The anatomy of a DQG certificate for cyclic Si₃⁺, (3e, 5o)

The model geometry is Cs, with these bond lengths in Å: Si1–Si2 2.50; Si1–Si3 2.31; Si2–Si3 2.15. H is the Coulomb Hamiltonian of 3 electrons in the 5 natural orbitals of a ²A′ CASSCF/cc-pVTZ solution, with 19 inner orbitals (16 a′, 3 a″) kept full. This finite model is defined by its integrals in double precision, and its lower bounds say nothing about the continuum.

Orbitals (Cs labels; main atomic weights):
1 (a″): π(Si–Si); Si3 3p 36%, Si2 3p 34%
2 (a′): σ(Si2–Si3); Si2 3p 47%, Si3 3p 37%
3 (a″): π*(Si1–Si2); Si2 3p 45%, Si1 3p 43%, non-valence 11%
4 (a″): π*(Si2–Si3, Si1–Si3); Si3 3p 57%, Si1 3p 19%
5 (a′): σ*(Si2–Si3); Si3 3p 39%, Si2 3p 36%

The determinant Φ with occupations |21000⟩ and unpaired spins up lies at −866.4203 hartree. E is H's lowest doublet eigenvalue, in millihartree (mEh) from there, and −E will be called the correlation energy. Which spin and symmetry blocks of the D, Q and G conditions carry the lower bound, and which squares hold its slack?

Energy bounds are rounded outwards (lower ones down, upper ones up). The gaps and percentages that follow come from the printed numbers, except the channels' shares in Φ and Ψ, which are rounded to add up to 100%.

⟨H⟩ is linear in the one- and two-electron density matrices (the moments), so its minimum under conditions that every state obeys is a lower bound, here certified in interval arithmetic. The minimizing moments are called the optimum. With annihilators a, occupations n = a†a and their total N, ⟨B†B⟩ ≥ 0 for any linear combination B of monomials aa (D), a†a† (Q) or a†a (G). For aaa (T1) or a†aa (T2), the three-electron terms cancel in ⟨B†B + BB†⟩ ≥ 0. T2′ is ⟨B†B + CC†⟩ ≥ 0, where C is of type a†aa and B adds single annihilators to it. The moments are averaged over the doublet (Φ's and Ψ's below, too), and obey the sum rules ⟨S²⟩ = 3/4 and ⟨X(N − 3)⟩ = 0 for X = 1 or a†a. So the 3 electrons form 3/2 singlet and 3/2 triplet pairs, and the 7 holes 15/2 and 27/2. The singlet operators are P(p,q) = (a_p↑a_q↓ + a_q↑a_p↓)/√2, P(p,p) = a_p↑a_p↓ and C(p,q) = (a†_p↑a_q↑ + a†_p↓a_q↓)/√2, and the triplets are represented by R(p,q) = a_p↑a_q↑ and M(p,q) = a†_p↑a_q↓. Each condition thus splits into a singlet and a triplet channel, which are matrices with a row for each operator.

Full CI (20 ²A′ functions) gives a state Ψ with the leading weights |21000⟩ 0.951, |01200⟩ 0.023, |01020⟩ 0.015, |10011⟩ 0.0055, |11100⟩ 0.0026, |10101⟩ 0.0025 and occupations 1.913, 0.992, 0.052, 0.035, 0.009. Ψ proves E ≤ −24.5972 and is numerically exact, so a lower bound's gap to that is its own slack. DQG gives E ≥ −25.251 in 0.06 s, a gap of 0.6538 mEh, or 2.7% of the correlation energy.

The multipliers found write H − L = Σ w B†B, with L the bound and w ≥ 0 in mEh, up to the sum rules and the spin average. So in Φ the squares add up to −L = 25.251 mEh. These are the largest, with the leading terms of each normalized B (all such details are uncertified).
block | terms of B that annihilate Φ | its other terms | w | ⟨B†B⟩ in Φ | product
G singlet A′ | 0.69 C(2,5) − 0.60 C(1,4) − 0.36 C(1,3) + … | −0.11 C(4,1) + 0.09 C(5,2) − 0.08 C(3,1) − 0.04 C(2,2) + 0.02 C(1,1) | 449 | 0.023 | 10.3
G triplet A′ | 0.83 M(1,3) − 0.52 M(1,4) + … | −0.13 M(3,1) + 0.07 M(4,1) − 0.06 M(2,2) | 354 | 0.023 | 8.14
D singlet A′ | 0.83 P(4,4) + 0.41 P(3,3) + 0.18 P(3,4) + … | 0.17 P(1,1) | 81.5 | 0.027 | 2.20
G triplet A′ | 0.77 M(1,4) + 0.46 M(1,3) + 0.27 M(2,5) + … | −0.09 M(4,1) − 0.07 M(3,1) + … | 80.8 | 0.013 | 1.05
That is 86% of the sum.

In Ψ they add up to the gap, and the bound would be exact if every B annihilated Ψ. These are the largest there.
block | terms of B that annihilate Φ | its other terms | w | ⟨B†B⟩ in Ψ | product
G singlet A′ | 0.69 C(2,5) − 0.60 C(1,4) − 0.36 C(1,3) + … | −0.11 C(4,1) + 0.09 C(5,2) − 0.08 C(3,1) − 0.04 C(2,2) + 0.02 C(1,1) | 449 | 0.00053 | 0.238
G triplet A′ | 0.83 M(1,3) − 0.52 M(1,4) + … | −0.13 M(3,1) + 0.07 M(4,1) − 0.06 M(2,2) | 354 | 0.00032 | 0.113
D triplet A′ | 0.91 R(1,3) − 0.42 R(1,4) | none above 0.01 | 60.6 | 0.0010 | 0.0606
Q singlet A′ | 0.81 P†(1,1) + 0.57 P†(2,2) + … | 0.12 P†(3,3) + 0.10 P†(4,4) + … | 12.2 | 0.0040 | 0.0488
That is 70% of the sum.

Each channel's share of those two sums, over all its squares before rounding, and the bound without it:
channel | rows | in Φ | in Ψ | E ≥ without it | factor on the gap
D singlet | 15 | 17% | 16% | −37.15 | ×19.2
D triplet | 10 | 3% | 14% | −30.20 | ×8.57
Q singlet | 15 | 1% | 7% | −25.957 | ×2.08
Q triplet | 10 | < 1% | < 1% | −25.251 | ×1.00
G singlet | 25 | 41% | 41% | −40.21 | ×23.9
G triplet | 25 | 38% | 22% | −26.484 | ×2.89

Without the G singlet, the optimum violates G, for example on orbitals 1 [π(Si–Si)], 2 [σ(Si2–Si3)], 4 [π*(Si2–Si3, Si1–Si3)] and 5 [σ*(Si2–Si3)]. Take B₁ = a†₄↓a₁↓, B₂ = a†₅↑a₂↑ and B₃ = a†₁↑a₄↑.
rounded mean of | Ψ | optimum
B₁†B₁ = n₁↓(1−n₄↓) = n₁↓ − n₁↓n₄↓ | 0.956 | 0.941
B₂†B₂ = n₂↑(1−n₅↑) = n₂↑ − n₂↑n₅↑ | 0.496 | 0.485
B₃†B₃ = (1−n₁↑)n₄↑ = n₄↑ − n₁↑n₄↑ | 0.018 | 0.027
B₁†B₂ = a†₁↓a₄↓a†₅↑a₂↑ = −a†₁↓a†₅↑a₄↓a₂↑ | −0.003 | 0.000
B₁†B₃ = a†₁↓a₄↓a†₁↑a₄↑ = a†₁↑a†₁↓a₄↓a₄↑ | −0.118 | −0.156
B₂†B₃ = a†₂↑a₅↑a†₁↑a₄↑ = a†₁↑a†₂↑a₅↑a₄↑ | 0.025 | 0.074
For B = B₁ − B₂ + 5B₃, the last column gives ⟨B†B⟩ = 0.941 + 0.485 + 25×0.027 − 2×0.000 − 10×0.156 − 10×0.074 = −0.199, against 0.478 in Ψ.

Without the D singlet, the optimum violates D, for example on orbitals 2 [σ(Si2–Si3)] and 4 [π*(Si2–Si3, Si1–Si3)]. Take B₁ = a₂↓a₂↑ and B₂ = a₄↓a₄↑.
rounded mean of | Ψ | optimum
B₁†B₁ = n₂↑n₂↓ | 0.000 | −0.001
B₂†B₂ = n₄↑n₄↓ | 0.015 | −0.004
B₁†B₂ = a†₂↑a†₂↓a₄↓a₄↑ | 0.000 | −0.084
The last column's −0.004 for B₂ is already impossible, and the cross term makes it worse. For B = B₁ + B₂, ⟨B†B⟩ = −0.001 − 0.004 − 2×0.084 = −0.173, against 0.015 in Ψ.

Without the D triplet, the optimum violates D, for example on orbitals 1 [π(Si–Si)] and 4 [π*(Si2–Si3, Si1–Si3)]. For B = a₄↑a₁↑, B†B = n₁↑n₄↑ has the rounded mean 0.000 in Ψ, but −0.008 in that optimum.

Without the G triplet, the optimum violates G, for example on orbitals 1 [π(Si–Si)], 2 [σ(Si2–Si3)] and 3 [π*(Si1–Si2)]. Take B₁ = a†₃↑a₁↓, B₂ = a†₂↑a₂↓ and B₃ = a†₁↑a₃↓.
rounded mean of | Ψ | optimum
B₁†B₁ = n₁↓(1−n₃↑) = n₁↓ − n₁↓n₃↑ | 0.9546 | 0.9470
B₂†B₂ = (1−n₂↑)n₂↓ = n₂↓ − n₂↑n₂↓ | 0.4958 | 0.4954
B₃†B₃ = (1−n₁↑)n₃↓ = n₃↓ − n₁↑n₃↓ | 0.0242 | 0.0265
B₁†B₂ = a†₁↓a₃↑a†₂↑a₂↓ = −a†₁↓a†₂↑a₃↑a₂↓ | 0.0236 | 0.0557
B₁†B₃ = a†₁↓a₃↑a†₁↑a₃↓ = −a†₁↑a†₁↓a₃↓a₃↑ | 0.1483 | 0.1566
B₂†B₃ = a†₂↓a₂↑a†₁↑a₃↓ = −a†₁↑a†₂↓a₃↓a₂↑ | 0.0236 | 0.0557
For B = B₁ + B₂ − 7B₃, the last column gives ⟨B†B⟩ = 0.9470 + 0.4954 + 49×0.0265 + 2×0.0557 − 14×0.1566 − 14×0.0557 = −0.1199, against 0.2768 in Ψ.

Without the Q singlet, the optimum violates Q, for example on orbitals 1 [π(Si–Si)] and 2 [σ(Si2–Si3)]. Take B₁ = a†₁↑a†₁↓ and B₂ = a†₂↑a†₂↓.
rounded mean of | Ψ | optimum
B₁†B₁ = (1−n₁↑)(1−n₁↓) = 1 − n₁↑ − n₁↓ + n₁↑n₁↓ | 0.038 | 0.034
B₂†B₂ = (1−n₂↑)(1−n₂↓) = 1 − n₂↑ − n₂↓ + n₂↑n₂↓ | 0.008 | 0.002
B₁†B₂ = a₁↓a₁↑a†₂↑a†₂↓ = a†₂↑a†₂↓a₁↓a₁↑ | 0.000 | −0.081
In the last column the cross term's size exceeds the Cauchy–Schwarz limit √(0.034×0.002) = 0.008. For B = B₁ + B₂, ⟨B†B⟩ = 0.034 + 0.002 − 2×0.081 = −0.126, against 0.046 in Ψ.

Dropping a single symmetry block of G gives these lower bounds, and factors on the gap.
symmetry | rows | singlet | triplet
A′ | 13 | −40.13 (×23.8) | −26.482 (×2.88)
A″ | 12 | −25.270 (×1.03) | −25.251 (×1.00)

Adding three-index channels to DQG, one at a time:
added | rows | E ≥ | gap closed | seconds
T1 doublet | 40 | −25.203 | 7.3% | 0.08
T1 quartet | 10 | −25.251 | 0% | 0.07
T2′ doublet | 130 | −24.6276 | 95% | 0.2
T2′ quartet | 50 | −25.043 | 32% | 0.1
all four | 230 | −24.6269 | 95% | 0.3